The 5gπ level of ClNa²⁷⁺ at R = 1.5 bohr

An electron in ℝ³ has H = −½Δ − 17/r_A − 11/r_B in atomic units, with A and B fixed 1.5 apart. In ξ = (r_A+r_B)/1.5 and η = (r_B−r_A)/1.5, 5gπ has axial angular momentum m = 1, no node in ξ and 3 nodes in η. We enclose the 5gπ eigenvalue E.

Bounds are rounded outwards (lower ones down, upper ones up). Gaps and percentages come from the printed numbers, unless stated otherwise.

At R = 0 the level is the 5g state of charge 28, at −392/25. 2pπ, 3dπ, 4fπ and 5gπ never cross, so at large R they end at −289/8 (n = 2 on A), −289/18 (n = 3 on A), −121/8 (n = 2 on B) and −289/32 (n = 4 on A), 5gπ with parabolic numbers n₁ = 0, n₂ = 2.

With E = −(8/9)p², 2r_Ar_B(H−E) splits into
X = −∂(ξ²−1)∂ + 1/(ξ²−1) + p²(ξ²−1) − 42ξ on ξ > 1 and Y = −∂(1−η²)∂ + 1/(1−η²) + p²(1−η²) − 9η on |η| < 1.
Let α be X's lowest eigenvalue, and β Y's fourth. Both grow with p, and they cancel at the p of 5gπ. So any p and λ with α ≥ λ ≥ −β prove E ≥ −(8/9)p², and the reverse inequalities prove the reverse.

For a lower bound take p = 4.6 and λ = −32, and put ν = 42/2p = 105/23 and x = 9.2(ξ−1). Expand in Laguerre functions, f = √x e^(−x/2) Σ cₖLₖ⁽¹⁾(x), whose squared norms go as the binomials C(k+1,1). X is the diagonal 18.4(k+1) − ν(ν−1) − 42, plus D†D with D = x d/dx + x/2 − 82/23, minus 4.6/(x+18.4). D†D is a sum of squares that link neighbouring k. The last term is −1/4 plus more squares, since f²x/(x+18.4) is the minimum of (f−d)² + xd²/18.4 over a second series d with coefficients dₖ. Dropping the squares that reach k ≥ 3 can only lower X + 32. It leaves a diagonal tail ≥ 47.0 and this form, exact in the proof and rounded here:
−8.126c₀² + 20.55c₁² + 86.02c₂² + (3.065c₀ + 2c₁)² + 2(2.065c₁ + 3c₂)² + 0.25(c₀ − d₀)² + 0.5(c₁ − d₁)² + 0.75(c₂ − d₂)² + 0.02717(d₀ − d₁)² + 0.08152(d₁ − d₂)².
Gaussian elimination, here and below on the exact form, gives the pivots 0.277 (d₀), 1.29 (c₀), 0.606 (d₁), 4.29 (c₁), 0.820 (d₂), 68.6 (c₂). Each negative one counts an eigenvalue under λ, and with no negative pivot, α ≥ −32.

On series Σ (2l+1)uₗPₗ⁽¹⁾(η) of associated Legendre functions, Y − 32 has the form Σ C(l+1,2)[(2l+1)(l²+l−41)uₗ² + 9(l+2)(uₗ−uₗ₊₁)² + 21.16(l+2)(l+3)(uₗ−uₗ₊₂)²/(2l+3)]. Dropping the squares that reach l ≥ 10 leaves a tail ≥ 69 and this symmetric 9×9 band matrix:
l | diagonal | to l+1 | to l+2 | pivot
1 | −39.22 | −27 | −50.78 | −39.2
2 | −208.6 | −108 | −181.4 | −190
3 | −366.0 | −270 | −423.2 | −272
4 | −90.70 | −540 | −807.9 | 230
5 | 1460 | −945 | −1367 | 1891
6 | 5671 | −1512 | −2133 | 1213
7 | 14584 | −2268 | −3137 | 7243
8 | 26613 | −3240 | – | 15809
9 | 48272 | – | – | 44374
With 3 negative pivots, β ≥ 32 and E ≥ −(8/9)(4.6)² ≥ −18.81.

For an upper bound keep every square, but set the coefficients with k ≥ 3 or l ≥ 10 to zero, which can only raise α and β. At p = 4.57, λ = −32 and ν = 2100/457, X + 32 gives
−8.491c₀² + 19.58c₁² + 84.21c₂² + (3.095c₀ + 2c₁)² + 2(2.095c₁ + 3c₂)² + 3(1.095c₂)² + 0.25(c₀ − d₀)² + 0.5(c₁ − d₁)² + 0.75(c₂ − d₂)² + 0.02735(d₀ − d₁)² + 0.08206(d₁ − d₂)² + 0.1641d₂²,
which is about −1.3 at (d₀, c₀, d₁, c₁, d₂, c₂) = (4, 5, −1, −1, 0, 0), so α < −32. Y − 32 gives Σ C(l+1,2)[(2l+1)(l²+l−41)uₗ² + 9(l+2)(uₗ−uₗ₊₁)² + 20.8849(l+2)(l+3)(uₗ−uₗ₊₂)²/(2l+3)]:
l | diagonal | to l+1 | to l+2 | pivot
1 | −39.88 | −27 | −50.12 | −39.9
2 | −211.0 | −108 | −179.0 | −193
3 | −372.2 | −270 | −417.7 | −281
4 | −103.6 | −540 | −797.4 | 207
5 | 1437 | −945 | −1349 | 1779
6 | 5633 | −1512 | −2105 | 590
7 | 14525 | −2268 | −3096 | −1080
8 | 30938 | −3240 | – | 173662
9 | 58593 | – | – | 61093
With 4 negative pivots, β < 32 and E < −18.56.

Keeping N Laguerre and L Legendre terms, and tuning p, gives these bounds on E. The spreads are the distances between the two bounds on α, and on β, at the true p.
N | L | α spread | β spread | lower | upper | gap/(−E) | time
0 | 0 | – | – | −66.9 | none | – | 6 ms
2 | 5 | 0.4 | 5 | −21.6 | −17.7 | 21% | 9 ms
2 | 7 | 0.4 | 0.8 | −19.37 | −18.60 | 4.1% | 8 ms
3 | 9 | 0.002 | 0.01 | −18.6810 | −18.6733 | 0.041% | 8 ms
4 | 11 | 4×10⁻⁸ | 4×10⁻⁵ | −18.673946 | −18.673917 | 0.00016% | 8 ms
4 | 13 | 4×10⁻⁸ | 8×10⁻⁸ | −18.673918122 | −18.673918041 | 4.3×10⁻⁷% | 10 ms
The first row, with no squares, solves 4p + 21/p − 441/p² = 31.25. With long cuts but one whole group of squares omitted, the bound is −38.1 without p²(1−η²) (104% too low), −25.7 without 9(1−η) (38% too low), −22.9 without D†D (23% too low) and −18.695 without the differences of the dₖ (0.11% too low).

Uncertified, the eigenfunctions of X and Y for 5gπ have ⟨ξ⟩ = 1.319, ⟨ξ²⟩ = 1.787, ⟨η⟩ = −0.087 and ⟨η²⟩ = 0.401. So ⟨1/r_A⟩ = (4/3)(1.319 − 0.087)/(1.787 − 0.401) = 1.19, ⟨1/r_B⟩ = (4/3)(1.319 + 0.087)/(1.787 − 0.401) = 1.35. Their unrounded values give ⟨−½Δ⟩ = 16.3 and, by the virial theorem, dE/dR = 1.6.

Going through the components of 5g, cuts that reach a gap of 0.01% before rounding give:
level | ξ, η nodes | p | N | L | E
5gσ | 0, 4 | 5.2 | 3 | 11 | [−24.466, −24.463]
5gπ | 0, 3 | 4.6 | 3 | 10 | [−18.676, −18.673]
5gδ | 0, 2 | 4.2 | 3 | 9 | [−15.427, −15.424]
5gφ | 0, 1 | 3.8 | 4 | 7 | [−13.126, −13.124]
5gγ | 0, 0 | 3.6 | 3 | 6 | [−11.702, −11.701]
This proves 5gσ < 5gπ < 5gδ < 5gφ < 5gγ.